Four particles with springs and Coulomb repulsion in two dimensions: the lowest level of each permutation symmetry

Four particles of equal mass move in the two-dimensional continuum at zero total momentum, with H = Σpᵢ²/2m + Σv(rᵢⱼ) over 6 pairs and v(r) = r² + 0.5/r. Units are ħ = m = 1. Functions of their positions are sorted by Young diagrams, from the symmetric [4] to the antisymmetric [1,1,1,1]. Bound the bottom E of the spectrum for each diagram. Which orderings follow?

Bounds and ranges are rounded outwards (lower ends down, upper ends up). Gaps come from the printed numbers.

Pairs. At zero total momentum H is the sum over pairs of ap² + v with a = 2/4 (Hall–Post), so an even pair is above that operator's lowest even level, and an odd pair above its lowest odd one. These are at least 2.325 and 3.339. On average, even pairs outnumber odd ones by the diagram's content, Σ(column − row).
Stars. H is also half the sum, over each choice of a central particle, of the others moving independently around it in ap² + v with a = 1/3 (Lévy-Leblond). They must fill its levels as if each column of the diagram were one kind of fermion. Let Fₙ be the sum of the lowest n states; labels such as 1p count the levels within a partial wave. A column of length n then contributes [(4 − n)Fₙ + nFₙ₋₁]/2. The lowest states are at or above 2.120 (1s) and 2.869 (1p ×2).
diagram | content | even, odd pairs | pairs: E ≥
[4] | 6 | 6, 0 | 13.95
[3,1] | 2 | 4, 2 | 15.97
[2,2] | 0 | 3, 3 | 16.99
[2,1,1] | −2 | 2, 4 | 18.00
[1,1,1,1] | −6 | 0, 6 | 20.03
Stars beat pairs for none of these; for [1,1,1,1] they give 2 F₃ ≥ 15.71.

Upper bounds come from one determinant for each column, a product that has exactly that symmetry because the columns fill nested sets of oscillator orbitals, the lowest being exp(−r²/2s), filled in the order x, y, xx, xy, …. With Q quanta, their internal kinetic energy is (Q + 3)/2s, and their potential energy is a sum of Talmi integrals Iₖ, the means of v in the densities r²ᵏ exp(−r²/2s). As v is convex in r², any tangent α + λr² lies below it, and that solvable problem bounds E from the same side (envelope theory). The gap to the best lower bound is relative to the trial state's kinetic energy.
diagram | Q | ⟨V⟩ | s | E ≤ | envelope: E ≥ | gap
[4] | 0 | 6I₀ | 0.484 | 14.32 | 11.88 | 12%
[3,1] | 1 | 4I₀ + 2I₁ | 0.435 | 16.31 | 14.30 | 7.4%
[2,2] | 2 | (11/4)I₀ + (5/2)I₁ + (3/4)I₂ | 0.41 | 18.49 | 16.84 | 25%
[2,1,1] | 2 | 2I₀ + 4I₁ | 0.406 | 18.22 | 16.84 | 3.6%
[1,1,1,1] | 4 | (25/4)I₁ − (5/2)I₂ + (9/4)I₃ | 0.381 | 22.79 | 22.10 | 7.5%

What follows. The bounds order 9 of the 10 pairs of diagrams, through chains of these steps: [4] is below [3,1]; [3,1] is below [2,2] and [2,1,1]; [2,2] and [2,1,1] are below [1,1,1,1]. The step from [4] to [3,1] costs between 1.65 and 2.36.